Proving Temple's hypothesis for ¹Σ⁺, ³Σ⁺ and ³Π in BH₂⁵⁺ (line with spacings R and 3R/2, R = 1 bohr)

Two electrons move in the continuum around fixed nuclei: B, H(1) and H(2) lie on a line in that order, with spacings R and 3R/2, where R = 1. In atomic units Ĥ = h₁ + h₂ + 1/r₁₂, with h = −∇²/2 − 5/r_B − 1/r_H(1) − 1/r_H(2). Energies omit the nuclear repulsion, 5/1 + 1/1.5 + 5/2.5 ≈ 7.667. The point group is C∞v, of whose rotations about the z axis only multiples of 45° are used to sort the states. In each of the sectors ¹Σ⁺ (totally symmetric), ³Σ⁺ and ³Π (transforming like x), the levels are E₀ ≤ E₁ ≤ …, with each multiplet counted once. How much repulsion must a bound on E₁ keep for Temple's inequality to bound E₀?

Bounds are rounded outwards (lower ones and ρ down, upper ones up). Gaps and widths come from the printed numbers, and the gaps are rounded up.

For a normalized ψ of K symmetrized correlated Gaussians, λ = ⟨Ĥ⟩ is an upper bound and r = (Ĥ − λ)ψ is the residual. If λ < ρ ≤ E₁, then (Ĥ − E₀)(Ĥ − ρ) ≥ 0, which gives Temple's E₀ ≥ λ − ‖r‖²/(ρ − λ). Even with half its kinetic energy, h is certified to stay above −29. So with T the electrons' kinetic energy and any s > 0, Ĥ + c ≥ (T + s)/2 for c = 58 + s/2. Dividing the product by Ĥ + c discounts the residual's short wavelengths, and gives the weighted bound E₀ ≥ λ − μ(ρ + c)/(ρ − λ) for a certified μ ≥ 2⟨r|(T + s)⁻¹|r⟩. Both norms are rounded up far enough to cover the rounding of λ.

The states of h below −1.1 are counted by the eigenvalues above 1 of its Birman–Schwinger kernel. Expanding that in 1950 Sturmians, with a bound on the rest, shows that eigenvalue number 32 is at most 0.975, so there are only 31: 11×σ + 6×π + 3×δ + φ. Gaussian orbitals |i⟩ approximate those, and 3×π + 6×σ + δ more, marked °, allow for correlation. Bounds on their residuals prove h ≥ Σ eᵢ|i⟩⟨i| − 1.1(1 − P), where P projects on all 45. These are the main ones used below, with their radius about the centre of charge, their mean inverse distance from each kind of centre (which shows where they sit) and their e:

orbital | √⟨r²⟩ | ⟨1/r_B⟩ | ⟨1/r_H(1)⟩ | ⟨1/r_H(2)⟩ | e
1σ | 0.601 | 5.00 | 1.01 | 0.40 | −13.914
2σ | 0.864 | 1.28 | 1.77 | 0.58 | −5.204
1π | 1.10 | 1.30 | 0.87 | 0.41 | −4.349
3σ | 1.45 | 1.30 | 0.63 | 0.33 | −4.061
4σ | 1.8 | 0.67 | 0.84 | 1.16 | −3.085
2π | 1.8 | 0.67 | 0.72 | 0.53 | −2.517
3π | 2.4 | 0.62 | 0.49 | 0.31 | −2.134
6σ | 2.8 | 0.61 | 0.39 | 0.25 | −1.997
7σ | 2.4 | 0.59 | 0.63 | 0.85 | −1.884
4π | 2.8 | 0.44 | 0.46 | 0.51 | −1.603
5π | 3.4 | 0.39 | 0.41 | 0.33 | −1.442
10σ | 4.6 | 0.36 | 0.26 | 0.19 | −1.199
7π° | 2.2 | 1.13 | 0.61 | 0.36 | −0.657
12σ° | 2.2 | 1.01 | 1.05 | 0.58 | −0.631
13σ° | 2.2 | 1.13 | 1.07 | 0.41 | −0.444
14σ° | 2.1 | 1.05 | 1.65 | 0.42 | −0.149
16σ° | 0.78 | 3.72 | 1.41 | 0.46 | 5.125

Without repulsion a configuration has its bare energy, the sum of its e. A state with an electron outside P is only known to lie above −13.914 − 1.1 = −15.014, a ceiling on every bound from these orbitals. Bazley's projection restores part of the repulsion: by Cauchy–Schwarz, 1/r₁₂ is at least the operator that is (Q r₁₂ Q)⁻¹ on a set Q of configurations and 0 elsewhere, so that replacement lowers every level. A bound is set either by an eigenvalue of the matrix inside Q or by something left outside. Q starts from the lowest two configurations. Each later step adds the lowest one outside if that holds the bound down, and otherwise the one that gains most at that step. The first few give a certificate: with their bare energies D on a diagonal and a rounded matrix M ≥ Q r₁₂ Q, completing squares in D + M⁻¹ − x leaves as many negative ones as there are eigenvalues below x. That is done with the exact M⁻¹ and shown rounded, without terms under 0.0005, and rounding M and x can leave it a little below the table's row for the same configurations. The conclusions use each table's last row, and not these short certificates. Each table also shows how far below λ the two bounds on E₀ fall with that ρ, rounded up.

¹Σ⁺ has 17·18/2 (σ⊗σ) + 9·10/2 (π⊗π) + 4·5/2 (δ⊗δ) + 1·2/2 (φ⊗φ) = 209 configurations. With K = 128 (5.6 s), λ = −24.8456858, ‖r‖² = 2.99, s = 20, c = 68 and μ = 1.84×10⁻⁶.

added to Q | its bare energy | ρ set by | ρ | ρ − λ | Temple gap | weighted gap
nothing |  | 1σ 2σ | −19.118 | 5.7276858 | 0.523 | 0.0000158
(1σ)² | −13.914 − 13.914 = −27.828 | 1σ 2σ | −19.118 | 5.7276858 | 0.523 | 0.0000158
1σ 2σ | −13.914 − 5.204 = −19.118 | Q's matrix | −18.147 | 6.6986858 | 0.447 | 0.0000137
1σ 4σ | −13.914 − 3.085 = −16.999 | Q's matrix | −18.117 | 6.7286858 | 0.445 | 0.0000137
1σ 7σ | −13.914 − 1.884 = −15.798 | Q's matrix | −18.101 | 6.7446858 | 0.444 | 0.0000137
1σ 16σ° | −13.914 + 5.125 = −8.789 | Q's matrix | −18.084 | 6.7616858 | 0.443 | 0.0000136
1σ 12σ° | −13.914 − 0.631 = −14.545 | Q's matrix | −18.065 | 6.7806858 | 0.441 | 0.0000136
all 209 |  | Q's matrix | −17.975 | 6.8706858 | 0.436 | 0.0000134

Dropping the repulsion already gives ρ > λ. For the first three, with x = −18.118:

rows of M | rows of M⁻¹, to four decimals | diagonal of D + M⁻¹ − x
0.439  −0.081  −0.034 | 2.3196  0.1978  0.0666 | −7.3904
−0.081  1.050  −0.297 | 0.1978  1.0096  0.1485 | 0.0096
−0.034  −0.297  2.065 | 0.0666  0.1485  0.5067 | 1.6257

The quadratic form is about −7.390(v₁ − 0.027v₂ − 0.009v₃)² + 1.626(v₃ + 0.092v₂)² + 0.0010v₂². Outside Q nothing is below 1σ 3σ at −17.975, so E₁ ≥ −18.118, against the table's −18.117.

³Σ⁺ has 17·16/2 (σ⊗σ) + 9·8/2 (π⊗π) + 4·3/2 (δ⊗δ) = 178 configurations. With K = 256 (21 s), λ = −18.079918, ‖r‖² = 2.48, s = 20, c = 68 and μ = 8.83×10⁻⁶.

added to Q | its bare energy | ρ set by | ρ | ρ − λ | Temple gap | weighted gap
nothing |  | 1σ 3σ | −17.975 | 0.104918 | 23.7 | 0.004211
1σ 2σ | −13.914 − 5.204 = −19.118 | 1σ 3σ | −17.975 | 0.104918 | 23.7 | 0.004211
1σ 3σ | −13.914 − 4.061 = −17.975 | Q's matrix | −17.097 | 0.982918 | 2.53 | 0.000458
1σ 6σ | −13.914 − 1.997 = −15.911 | Q's matrix | −17.071 | 1.008918 | 2.46 | 0.000446
1σ 14σ° | −13.914 − 0.149 = −14.063 | Q's matrix | −17.062 | 1.017918 | 2.44 | 0.000442
1σ 10σ | −13.914 − 1.199 = −15.113 | Q's matrix | −17.050 | 1.029918 | 2.41 | 0.000437
1σ 13σ° | −13.914 − 0.444 = −14.358 | Q's matrix | −17.038 | 1.041918 | 2.39 | 0.000432
all 178 |  | Q's matrix | −16.990 | 1.089918 | 2.28 | 0.000414

Dropping the repulsion already gives ρ > λ. For the first three, with x = −17.072:

rows of M | rows of M⁻¹, to four decimals | diagonal of D + M⁻¹ − x
1.095  −0.076  −0.027 | 0.9183  0.0662  0.0193 | −1.1277
−0.076  1.148  −0.320 | 0.0662  0.9097  0.1227 | 0.0067
−0.027  −0.320  2.387 | 0.0193  0.1227  0.4356 | 1.5966

The quadratic form is about 1.597(v₃ + 0.012v₁ + 0.077v₂)² − 1.128(v₁ − 0.057v₂)² + 0.0009v₂². Outside Q nothing is below 1σ 4σ at −16.999, so E₁ ≥ −17.072, against the table's −17.071.

³Π has 17·9 (σ⊗π) + 9·4 (π⊗δ) + 4·1 (δ⊗φ) = 193 configurations. With K = 256 (41 s), λ = −17.152462, ‖r‖² = 2.72, s = 20, c = 68 and μ = 1.08×10⁻⁵. This ψ also reaches ³Φ, which Bazley's bound puts above −15.014.

added to Q | its bare energy | ρ set by | ρ | ρ − λ | Temple gap | weighted gap
nothing |  | 1σ 2π | −16.431 | 0.721462 | 3.78 | 0.000772
1σ 1π | −13.914 − 4.349 = −18.263 | 1σ 2π | −16.431 | 0.721462 | 3.78 | 0.000772
1σ 2π | −13.914 − 2.517 = −16.431 | 1σ 3π | −16.048 | 1.104462 | 2.47 | 0.000509
1σ 3π | −13.914 − 2.134 = −16.048 | Q's matrix | −15.882 | 1.270462 | 2.15 | 0.000444
1σ 4π | −13.914 − 1.603 = −15.517 | Q's matrix | −15.872 | 1.280462 | 2.13 | 0.000440
1σ 7π° | −13.914 − 0.657 = −14.571 | Q's matrix | −15.860 | 1.292462 | 2.11 | 0.000436
1σ 5π | −13.914 − 1.442 = −15.356 | Q's matrix | −15.847 | 1.305462 | 2.09 | 0.000432
all 193 |  | Q's matrix | −15.831 | 1.321462 | 2.06 | 0.000427

Dropping the repulsion already gives ρ > λ. For the first three, with x = −15.883:

rows of M | rows of M⁻¹, to four decimals | diagonal of D + M⁻¹ − x
1.033  −0.178  −0.260 | 1.0119  0.0861  0.1152 | −1.3681
−0.178  1.870  0.166 | 0.0861  0.5458  −0.0316 | −0.0022
−0.260  0.166  2.159 | 0.1152  −0.0316  0.4795 | 0.3145

The quadratic form is about −1.368(v₁ − 0.063v₂ − 0.084v₃)² + 0.324(v₃ − 0.075v₂)² + 0.0013v₂². Outside Q nothing is below 1σ 4π at −15.517, so E₁ ≥ −15.883, against the table's −15.882.

Below, E₀ is enclosed by λ and the smallest gap. Separate Ritz calculations bound E₁ from above. The width of E₀'s enclosure is given relative to the ionization energy (the ion's ground energy, from a separate trial function, less this level's upper bound: −13.905 + 24.845 = 10.940 for ¹Σ⁺, −13.905 + 18.079 = 4.174 for ³Σ⁺, −13.905 + 17.152 = 3.247 for ³Π).

sector | leading configurations of E₀ → E₁ (uncertified) | E₀ | width | E₁ | E₁ − E₀
¹Σ⁺ | (1σ)² (98%) → 1σ 2σ (95%) | [−24.8456992, −24.8456858] | 0.00012% | [−17.975, −17.934] | [6.870, 6.912]
³Σ⁺ | 1σ 2σ (97%) → 1σ 3σ (97%) | [−18.080332, −18.079918] | 0.0099% | [−16.99, −16.972] | [1.089, 1.109]
³Π | 1σ 1π (97%) → 1σ 2π (94%) | [−17.152889, −17.152462] | 0.013% | [−15.831, −15.808] | [1.321, 1.345]

The second Ritz value of ψ's Gaussians, −17.825 in ¹Σ⁺ and −15.794 in ³Π, is above E₁ and would be a false ρ. The lowest triplet is ³Σ⁺, as the same methods give ³Π ≥ −17.152889, ³Δ ≥ −15.606 and at least −15.014 in every other sector.